Two-mode Rabi model: can a converged truncation be trusted?

A doublet (σz = ±1, σ₊ = σ₋† = |↑⟩⟨↓|) couples to untruncated oscillators a and b. In units of a's quantum,
H = a†a + b†b + 6σz + 1.02(ab + a†b†)(σ₊ + σ₋).
Among the states that H connects to |0,0,↓⟩ (no quanta in a, none in b), the lowest level seems to settle when a few are kept. Is that plateau the sector's ground energy?

Bounds are rounded outwards (lower ones down, upper ones up).

abσ₊ annihilates |0,0,↓⟩, and a†b†σ₊ and a†b†σ₋ alternately generate |0,0,↓⟩, |1,1,↑⟩, |2,2,↓⟩, |3,3,↑⟩, |4,4,↓⟩, …. In this chain d(n) = ⟨n|H|n⟩ and β(n) = ⟨n−1|H|n⟩², counting sites from 0.
|2j,2j,↓⟩: d(2j) = 2j + 2j − 6 = 4j − 6, β(2j) = 1.0404(2j)².
|2j+1,2j+1,↑⟩: d(2j+1) = (2j+1) + (2j+1) + 6 = 4j + 8, β(2j+1) = 1.0404(2j+1)².
Thus d = −6, 8, −2, 12, 2, 16, 6, 20, … and β = 0, 1.0404, 4.1616, 9.3636, 16.6464, 26.01, 37.4544, 50.9796, ….

Cut after sites 1, 2, 3, 4, 6 and 8, the chain gives the upper bounds −6.0739239, −6.0796656, −6.0805732, −6.0807111, −6.0807446 and −6.0807463.

Further along, a flat wave of alternating sign has about this energy:
n | (d(n) + d(n+1))/2 | β(n+1) | β(n+2) | mean d minus both √β
2 | 5 | 9.3636 | 16.6464 | −2.14
4 | 9 | 26.01 | 37.4544 | −2.22
10 | 21 | 125.8884 | 149.8176 | −2.46
20 | 41 | 458.8164 | 503.5536 | −2.86
40 | 81 | 1748.9124 | 1835.2656 | −3.66
100 | 201 | 10613.1204 | 10824.3216 | −6.06
200 | 401 | 42033.2004 | 42452.4816 | −10.1
400 | 801 | 167297.3604 | 168132.8016 | −18.1
1000 | 2001 | 1042481.8404 | 1044565.7616 | −42.1

Far out, d grows as 4j and √β as 2.04j. Put the amplitudes 1, −1, … on the 100 sites from n = 2j, which have 99 links between them. The energy is (Σd − 2Σ√β)/100:
j | Σd | Σ√β ≥ | energy ≤
20 | 17900 | 9088.2 | −2.7
100 | 49900 | 25245 | −5.9
200 | 89900 | 45441 | −9.8
400 | 169900 | 85833 | −17.6
2000 | 809900 | 408969 | −80.3
Its leading term is (4 − 198·2.04/100)j ≈ −0.0392j, which tends to −∞. So H has no lower bound in this sector, and −6.0807463 is not a ground-state energy.

Longer cuts give −6.0807465 after site 120, −7.54 after site 200 and −15 after site 400.